The order of the low levels of CH₂⁶⁺ (isosceles triangle with apex angle 90°, R = 1 bohr)

Two electrons move in the continuum around fixed nuclei: H(1) and H(2) are each a distance R from C, at an angle of 90°, where R = 1. In atomic units Ĥ = h₁ + h₂ + 1/r₁₂, with h = −∇²/2 − 1/r_H(1) − 6/r_C − 1/r_H(2). Energies omit the nuclear repulsion, 2·6/1 + 1/1.414 ≈ 12.707. The point group is C2v, with H(1) at (0, 0.71, −0.53), C at (0, 0, 0.18) and H(2) at (0, −0.71, −0.53). Levels are numbered 1¹A₁, 2¹A₁, … in each sector. How much of their order can be proved?

Bounds are rounded outwards (lower ones down, upper ones up). Gaps come from the printed numbers.

The states of h below −2.6 are counted by the eigenvalues above 1 of its Birman–Schwinger kernel. Expanding that in 1518 Sturmians, with a bound on the rest, shows that eigenvalue number 15 is at most 0.904, so there are only 14: 7×a₁ + 3×b₂ + 3×b₁ + a₂. Gaussian orbitals |i⟩ approximate those, and 4×b₂ + 7×a₁ + 3×b₁ + a₂ more allow for correlation. Bounds on their residuals prove h ≥ Σ eᵢ|i⟩⟨i| − 2.6(1 − P), where P projects on all 29. These are the main ones used below, with their radius about the centre of charge, their mean inverse distance from each kind of centre (which shows where they sit) and their e:

orbital | √⟨r²⟩ | ⟨1/r_H(1)⟩ | ⟨1/r_C⟩ | e
1a₁ | 0.336 | 1.00 | 6.00 | −20.007
2a₁ | 0.844 | 1.35 | 1.55 | −7.048
1b₂ | 0.867 | 1.17 | 1.51 | −6.643
1b₁ | 0.863 | 0.89 | 1.57 | −6.237
3a₁ | 1.0 | 0.72 | 1.58 | −5.909
2b₂ | 1.4 | 1.06 | 0.95 | −3.825
4a₁ | 1.5 | 0.85 | 0.89 | −3.543

Without repulsion a configuration has its bare energy, the sum of its e. A state with an electron outside P is only known to lie above −20.007 − 2.6 = −22.607, a ceiling on every bound from these orbitals. Bazley's projection restores part of the repulsion: by Cauchy–Schwarz, 1/r₁₂ is at least the operator that is (Q r₁₂ Q)⁻¹ on a set Q of configurations and 0 elsewhere, so that replacement lowers every level. Here Q holds all 841 products, and the true Ĥ in the same space gives upper bounds (16 s). Each gap is relative to the level's distance below the one-electron ion at −20.004.

level | leading configuration (uncertified) | its bare energy | lower | upper | gap
1¹A₁ | (1a₁)² 99% | −20.007 − 20.007 = −40.014 | −36.666 | −36.406 | 1.6%
1³A₁ | 1a₁ 2a₁ 98% | −20.007 − 7.048 = −27.055 | −25.832 | −25.818 | 0.24%
2¹A₁ | 1a₁ 2a₁ 97% | −20.007 − 7.048 = −27.055 | −25.668 | −25.618 | 0.89%
1³B₂ | 1a₁ 1b₂ 98% | −20.007 − 6.643 = −26.650 | −25.354 | −25.337 | 0.32%
1¹B₂ | 1a₁ 1b₂ 97% | −20.007 − 6.643 = −26.650 | −25.237 | −25.198 | 0.75%
1³B₁ | 1a₁ 1b₁ 98% | −20.007 − 6.237 = −26.244 | −24.913 | −24.894 | 0.39%
1¹B₁ | 1a₁ 1b₁ 96% | −20.007 − 6.237 = −26.244 | −24.784 | −24.739 | 0.95%
2³A₁ | 1a₁ 3a₁ 97% | −20.007 − 5.909 = −25.916 | −24.695 | −24.679 | 0.34%
3¹A₁ | 1a₁ 3a₁ 96% | −20.007 − 5.909 = −25.916 | −24.539 | −24.491 | 1.1%
2³B₂ | 1a₁ 2b₂ 98% | −20.007 − 3.825 = −23.832 | −22.971 | −22.930 | 1.4%
2¹B₂ | 1a₁ 2b₂ 96% | −20.007 − 3.825 = −23.832 | −22.944 | −22.894 | 1.7%
3³A₁ | 1a₁ 4a₁ 94% | −20.007 − 3.543 = −23.550 | −22.792 | −22.751 | 1.5%
4¹A₁ | 1a₁ 4a₁ 76% | −20.007 − 3.543 = −23.550 | −22.756 | −22.700 | 2.1%

The same calculation puts every other level at −22.698 or above, so exactly 7·1 + 6·3 = 25 states lie lower, counting each level's spin and spatial degeneracy. The proved order is 1¹A₁ < 1³A₁ < 2¹A₁ < 1³B₂ < 1¹B₂ < 1³B₁ < 1¹B₁ < 2³A₁ < 3¹A₁ < {2³B₂, 2¹B₂} < {3³A₁, 4¹A₁}, with overlapping enclosures in braces.

Separate Temple–Lehmann bounds with correlated Gaussians narrow 1¹A₁ to [−36.4157899, −36.4157765], 1³A₁ to [−25.819856, −25.819240] and 1³B₂ to [−25.339746, −25.339055].

Where one configuration makes up at least half of both a triplet and a singlet of the same symmetry, the best of these enclosures test Hund's rule. The means are those of the pure configuration in each spin:

configuration | levels | ⟨r₁₂⟩ | ⟨1/r₁₂⟩ | singlet − triplet | lower level
1a₁ 2a₁ | 1³A₁, 2¹A₁ | 0.919, 0.884 | 1.29, 1.53 | [0.151240, 0.201856] | triplet
1a₁ 1b₂ | 1³B₂, 1¹B₂ | 0.875, 0.830 | 1.37, 1.57 | [0.102055, 0.141746] | triplet
1a₁ 1b₁ | 1³B₁, 1¹B₁ | 0.855, 0.806 | 1.41, 1.63 | [0.110, 0.174] | triplet
1a₁ 3a₁ | 2³A₁, 3¹A₁ | 0.936, 0.906 | 1.28, 1.54 | [0.140, 0.204] | triplet
1a₁ 2b₂ | 2³B₂, 2¹B₂ | 1.33, 1.32 | 0.913, 0.961 | [−0.014, 0.077] | undecided
1a₁ 4a₁ | 3³A₁, 4¹A₁ | 1.54, 1.53 | 0.819, 0.887 | [−0.005, 0.092] | undecided